At which order in the interaction does each density-matrix bound fail? Cyclic C₂H₆Si, (6e, 6o)

The model geometry is C2v, with these bond lengths in Å: C1–C2 1.53; each Si–C 1.88; C1–H1, C1–H2, C2–H3, C2–H4 1.08; Si–H5, Si–H6 1.45. Angles: H5–Si–C1 118°, H1–C1–Si 120°. Dihedrals: C2–Si–C1–H1 107°, H5–Si–C1–C2 about −104°. H is the Coulomb Hamiltonian of 6 electrons in the 6 active orbitals of a ¹A₁ CASSCF/cc-pVDZ solution, with 13 inner orbitals (6 a₁, 1 a₂, 3 b₁, 3 b₂) kept full. The orbitals listed are the canonical Hartree–Fock orbitals of this H. This finite model is defined by its integrals in double precision, and its lower bounds say nothing about the continuum.

Orbitals (C2v labels; main atomic weights):
1 (a₁): σ(C–C, Si–C); C 2p 58%, C 2s 21%
2 (a₁): σ(C1–C2); C 2p 84%, Si 3p 8%
3 (b₂): mixed; Si 3p 45%, C 2p 44%
4 (b₂): σ*(Si–C); Si 3p 51%, C 2p 39%
5 (a₁): σ*(Si–C); Si 3s 33%, C 2p 20%, Si 3p 19%, non-valence 12%
6 (b₂): σ*(C1–C2); C 2p 70%, C 2s 28%

The determinant Φ with occupations |222000⟩ lies at −368.1060 hartree. E is H's lowest singlet eigenvalue, in millihartree (mEh) from there, and −E will be called the correlation energy. Now let F be Φ's Fock operator and H(λ) = F + λ(H − F), with integrals again in double precision. E(λ) is its lowest singlet eigenvalue minus ⟨Φ|H(λ)|Φ⟩. How do the lower bounds on E(λ)/λ² depend on λ?

Energy bounds are rounded outwards (lower ones down, upper ones up). The gaps and percentages that follow come from the printed numbers.

⟨H⟩ is linear in the one- and two-electron density matrices (the moments), so its minimum under conditions that every state obeys is a lower bound, here certified in interval arithmetic. The minimizing moments are called the optimum. With annihilators a, occupations n = a†a and their total N, ⟨B†B⟩ ≥ 0 for any linear combination B of monomials aa (D), a†a† (Q) or a†a (G). For aaa (T1) or a†aa (T2), the three-electron terms cancel in ⟨B†B + BB†⟩ ≥ 0. The moments are spin-invariant, and obey the sum rules ⟨X(N − 6)⟩ = ⟨XS_z⟩ = 0 for X = 1 or a†a.

The orbital energies are −782, −434, −372, 384, 531, 701 mEh. As λ → 0, E/λ² tends to the MP2 energy. In it, moving electrons i,j → a,b gives −c(x² + y² − xy)/Δ, with the repulsion integrals x = (i,a|j,b) and y = (i,b|j,a), the rise Δ in orbital energies, and c = 1, 2 or 4 orderings of the indices. The largest terms are:
2,3 → 4,5: (2,4|3,5) = 42 and (2,5|3,4) = 57, so −4×(42² + 57² − 42×57)/1721 = −6.1
3,3 → 4,4: (3,4|3,4) = 90, so −90²/1512 = −5.4
1,2 → 4,6: (1,4|2,6) = −16 and (1,6|2,4) = 39, so −4×(16² + 39² + 16×39)/2301 = −4.2
1,2 → 6,6: (1,6|2,6) = −69, so −2×69²/2618 = −3.6
1,3 → 4,5: (1,4|3,5) = 31 and (1,5|3,4) = 49, so −4×(31² + 49² − 31×49)/2069 = −3.6
1,1 → 6,6: (1,6|1,6) = 100, so −100²/2966 = −3.4
2,2 → 6,6: (2,6|2,6) = 78, so −78²/2270 = −2.7
From unrounded integrals, all terms add up to −42.35 (uncertified).

Bounds on E/λ², from above by the numerically exact full-CI state Ψ, with each gap as a share of that correlation energy. Pauli caps each spin orbital at one electron, and – was not solved.
λ | weight of Φ | upper | D+Pauli | DQ | DG | DQG | DQG+T1 | DQG+T1+T2
1/32 | 0.99998 | −42.7243 | −20458 (47784%) | −163.0 (282%) | −45.64 (6.8%) | −44.713 (4.7%) | −42.8782 (0.36%) | –
1/16 | 0.99992 | −43.1102 | −10561 (24398%) | −164.1 (281%) | −46.06 (6.8%) | −45.13 (4.7%) | −43.2633 (0.36%) | –
1/8 | 0.9996 | −43.9031 | −5606 (12669%) | −166.3 (279%) | −46.93 (6.9%) | −45.97 (4.7%) | −44.0568 (0.35%) | −43.9035 (0.00091%)
1/4 | 0.9985 | −45.5794 | −3113 (6730%) | −171.0 (275%) | −48.79 (7.0%) | −47.76 (4.8%) | −45.7460 (0.37%) | −45.5811 (0.0037%)
1/2 | 0.9929 | −49.3487 | −1843 (3635%) | −181.6 (268%) | −53.04 (7.5%) | −51.88 (5.1%) | −49.604 (0.52%) | −49.3616 (0.026%)
1 | 0.959 | −59.2032 | −1196 (1920%) | −210.4 (255%) | −64.57 (9.1%) | −63.04 (6.5%) | −60.068 (1.5%) | −59.3418 (0.23%)
2 | 0.497 | −104.935 | −887 (745%) | −722 (588%) | −117.95 (12%) | −115.32 (9.9%) | −109.23 (4.1%) | −106.668 (1.7%)
−1/2 | 0.9960 | −37.0739 | −2192 (5813%) | −146.6 (295%) | −39.63 (6.9%) | −38.847 (4.8%) | −37.317 (0.66%) | −37.0772 (0.0089%)
−1 | 0.988 | −32.9589 | −1364 (4038%) | −135.2 (310%) | −35.37 (7.3%) | −34.657 (5.2%) | −33.339 (1.2%) | −32.9738 (0.045%)
seconds at λ = 1 | – | – | 0.02 | 0.03 | 0.04 | 0.05 | 0.09 | 0.5

If a gap in E goes as λᵖ, then doubling λ multiplies the gap in E/λ² by 2ᵖ⁻².
conditions | λ | p
D+Pauli | 1/32 to 1/16 | 2 + log₂(10517.8898/20415.2757) = 1.0
DQ | 1/32 to 1/16 | 2 + log₂(120.9898/120.2757) = 2.0
DG | 1/32 to 1/16 | 2 + log₂(2.9498/2.9157) = 2.0
DQG | 1/32 to 1/16 | 2 + log₂(2.0198/1.9887) = 2.0
DQG+T1 | 1/32 to 1/16 | 2 + log₂(0.1531/0.1539) = 2.0
DQG+T1+T2 | 1/4 to 1/2 | 2 + log₂(0.0129/0.0017) = 4.9
To judge by these couplings: D+Pauli fails already at first order; DQ, DG, DQG and DQG+T1 get the second-order (MP2) term wrong; DQG+T1+T2 has an error that falls much faster than λ².

An eigenvalue is the least value of a condition's mean square over B with coefficients of norm 1. These are uncertified, like the moments below (– if above −10⁻⁵).
λ | 1/8 | 1/4 | 1/2 | 1 | 2 | −1/2 | −1
G at the DQ optimum | −0.0037 | −0.016 | −0.067 | −0.28 | −2.0 | −0.044 | −0.14
T1 at the DQG optimum | −0.00003 | −0.00013 | −0.00061 | −0.0033 | −0.055 | −0.00035 | −0.0015
T2 at the DQG optimum | −0.00005 | −0.00022 | −0.00093 | −0.0060 | −0.078 | −0.00063 | −0.0023

At λ = 1/4, the DQ optimum violates G, for example on orbitals 4, 5 [σ*(Si–C)]. Take B₁ = a†₄↑a₅↓ and B₂ = a†₅↑a₄↓.
rounded mean of | Ψ | DQ
B₁†B₁ = (1−n₄↑)n₅↓ = n₅↓ − n₄↑n₅↓ | 0.0002 | −0.0005
B₂†B₂ = n₄↓(1−n₅↑) = n₄↓ − n₄↓n₅↑ | 0.0005 | −0.0005
B₁†B₂ = a†₅↓a₄↑a†₅↑a₄↓ = −a†₅↑a†₅↓a₄↓a₄↑ | −0.0002 | −0.0015
The last column's −0.0005 for B₁ is already impossible, and the cross term makes it worse. For B = B₁ + B₂, ⟨B†B⟩ = −0.0005 − 0.0005 − 2×0.0015 = −0.0040, against 0.0003 in Ψ.

At λ = 1/4, the DQG optimum violates T1, for example on orbitals 1 [σ(C–C, Si–C)], 2 [σ(C1–C2)] and 6 [σ*(C1–C2)]. Take B₁ = a₆↑a₁↓a₁↑ and B₂ = a₆↑a₂↑a₁↓ (braces are anticommutators).
rounded mean of | Ψ | DQG
{B₁†, B₁} = n₁↑n₁↓n₆↑ + (1−n₁↑)(1−n₁↓)(1−n₆↑) = 1 − n₁↑ − n₁↓ − n₆↑ + n₁↑n₁↓ + n₁↑n₆↑ + n₁↓n₆↑ | 0.000195 | 0.000215
{B₂†, B₂} = n₁↓n₂↑n₆↑ + (1−n₁↓)(1−n₂↑)(1−n₆↑) | 0.000153 | 0.000074
{B₁†, B₂} = −[n₁↓n₆↑ − (1−n₁↓)(1−n₆↑)]a†₁↑a₂↑ = (1 − n₁↓ − n₆↑)a†₁↑a₂↑ | −0.000163 | −0.000171
In the last column the cross term's size exceeds the Cauchy–Schwarz limit √(0.000215×0.000074) = 0.000126. For B = B₁ + B₂, ⟨B†B + BB†⟩ = 0.000215 + 0.000074 − 2×0.000171 = −0.000053, against 0.000022 in Ψ.

At λ = 1/4, the DQG optimum violates T2, for example on orbitals 1 [σ(C–C, Si–C)], 2 [σ(C1–C2)], 4 [σ*(Si–C)] and 6 [σ*(C1–C2)]. Take B₁ = a†₄↓a₆↑a₂↑, B₂ = a†₆↓a₆↑a₂↑ and B₃ = a†₆↓a₆↑a₁↑.
rounded mean of | Ψ | DQG
{B₁†, B₁} = n₂↑(1−n₄↓)n₆↑ + (1−n₂↑)n₄↓(1−n₆↑) = n₄↓ − n₂↑n₄↓ + n₂↑n₆↑ − n₄↓n₆↑ | 0.000307 | 0.000182
{B₂†, B₂} = n₂↑n₆↑(1−n₆↓) + (1−n₂↑)(1−n₆↑)n₆↓ | 0.000122 | 0.000115
{B₃†, B₃} = n₁↑n₆↑(1−n₆↓) + (1−n₁↑)(1−n₆↑)n₆↓ | 0.000090 | 0.000077
{B₁†, B₂} = −[n₂↑n₆↑ − (1−n₂↑)(1−n₆↑)]a†₆↓a₄↓ = (1 − n₂↑ − n₆↑)a†₆↓a₄↓ | −0.000033 | −0.000102
{B₁†, B₃} = −[n₆↑ + (1−n₆↑)]a†₂↑a†₆↓a₄↓a₁↑ = −a†₂↑a†₆↓a₄↓a₁↑ | 0.000039 | 0.000051
{B₂†, B₃} = [n₆↑(1−n₆↓) − (1−n₆↑)n₆↓]a†₂↑a₁↑ = (n₆↑ − n₆↓)a†₂↑a₁↑ | 0.000087 | 0.000104
For B = B₁ + B₂ − B₃, the last column gives ⟨B†B + BB†⟩ = 0.000182 + 0.000115 + 0.000077 − 2×0.000102 − 2×0.000051 − 2×0.000104 = −0.000140, against 0.000201 in Ψ.

At λ = 2, the DQ optimum violates G, for example on orbitals 1 [σ(C–C, Si–C)], 4, 5 [σ*(Si–C)] and 6 [σ*(C1–C2)]. Take B₁ = a†₁↑a₄↓ and B₂ = a†₆↑a₅↓.
rounded mean of | Ψ | DQ
B₁†B₁ = (1−n₁↑)n₄↓ = n₄↓ − n₁↑n₄↓ | 0.039 | 0.053
B₂†B₂ = n₅↓(1−n₆↑) = n₅↓ − n₅↓n₆↑ | 0.132 | −0.069
B₁†B₂ = a†₄↓a₁↑a†₆↑a₅↓ = a†₄↓a†₆↑a₅↓a₁↑ | −0.003 | −0.311
The last column's −0.069 for B₂ is already impossible, and the cross term makes it worse. For B = B₁ + B₂, ⟨B†B⟩ = 0.053 − 0.069 − 2×0.311 = −0.638, against 0.165 in Ψ.

At λ = −1, the DG optimum violates Q, for example on orbitals 1 [σ(C–C, Si–C)], 2 [σ(C1–C2)], 5 [σ*(Si–C)] and 6 [σ*(C1–C2)]. Take B₁ = a†₅↑a†₅↓, B₂ = a†₆↑a†₆↓, B₃ = a†₂↑a†₂↓ and B₄ = a†₁↑a†₁↓.
rounded mean of | Ψ | DG
B₁†B₁ = (1−n₅↑)(1−n₅↓) = 1 − n₅↑ − n₅↓ + n₅↑n₅↓ | 0.9947 | 0.9950
B₂†B₂ = (1−n₆↑)(1−n₆↓) = 1 − n₆↑ − n₆↓ + n₆↑n₆↓ | 0.9942 | 0.9942
B₃†B₃ = (1−n₂↑)(1−n₂↓) = 1 − n₂↑ − n₂↓ + n₂↑n₂↓ | 0.0020 | 0.0028
B₄†B₄ = (1−n₁↑)(1−n₁↓) = 1 − n₁↑ − n₁↓ + n₁↑n₁↓ | 0.0013 | 0.0024
B₁†B₂ = a₅↓a₅↑a†₆↑a†₆↓ = a†₆↑a†₆↓a₅↓a₅↑ | 0.0006 | 0.0020
B₁†B₃ = a₅↓a₅↑a†₂↑a†₂↓ = a†₂↑a†₂↓a₅↓a₅↑ | 0.0189 | 0.0294
B₁†B₄ = a₅↓a₅↑a†₁↑a†₁↓ = a†₁↑a†₁↓a₅↓a₅↑ | 0.0125 | 0.0250
B₂†B₃ = a₆↓a₆↑a†₂↑a†₂↓ = a†₂↑a†₂↓a₆↓a₆↑ | 0.0268 | 0.0324
B₂†B₄ = a₆↓a₆↑a†₁↑a†₁↓ = a†₁↑a†₁↓a₆↓a₆↑ | 0.0268 | 0.0348
B₃†B₄ = a₂↓a₂↑a†₁↑a†₁↓ = a†₁↑a†₁↓a₂↓a₂↑ | 0.0008 | 0.0000
For B = B₁ + B₂ − 12B₃ − 13B₄, the last column gives ⟨B†B⟩ = 0.9950 + 0.9942 + 144×0.0028 + 169×0.0024 + 2×0.0020 − 24×0.0294 − 26×0.0250 − 24×0.0324 − 26×0.0348 + 312×0.0000 = −0.2360, against 0.6288 in Ψ.

The DQ gap is 28 times the DG gap with repulsion (λ = 1), and 42 times it with attraction (λ = −1).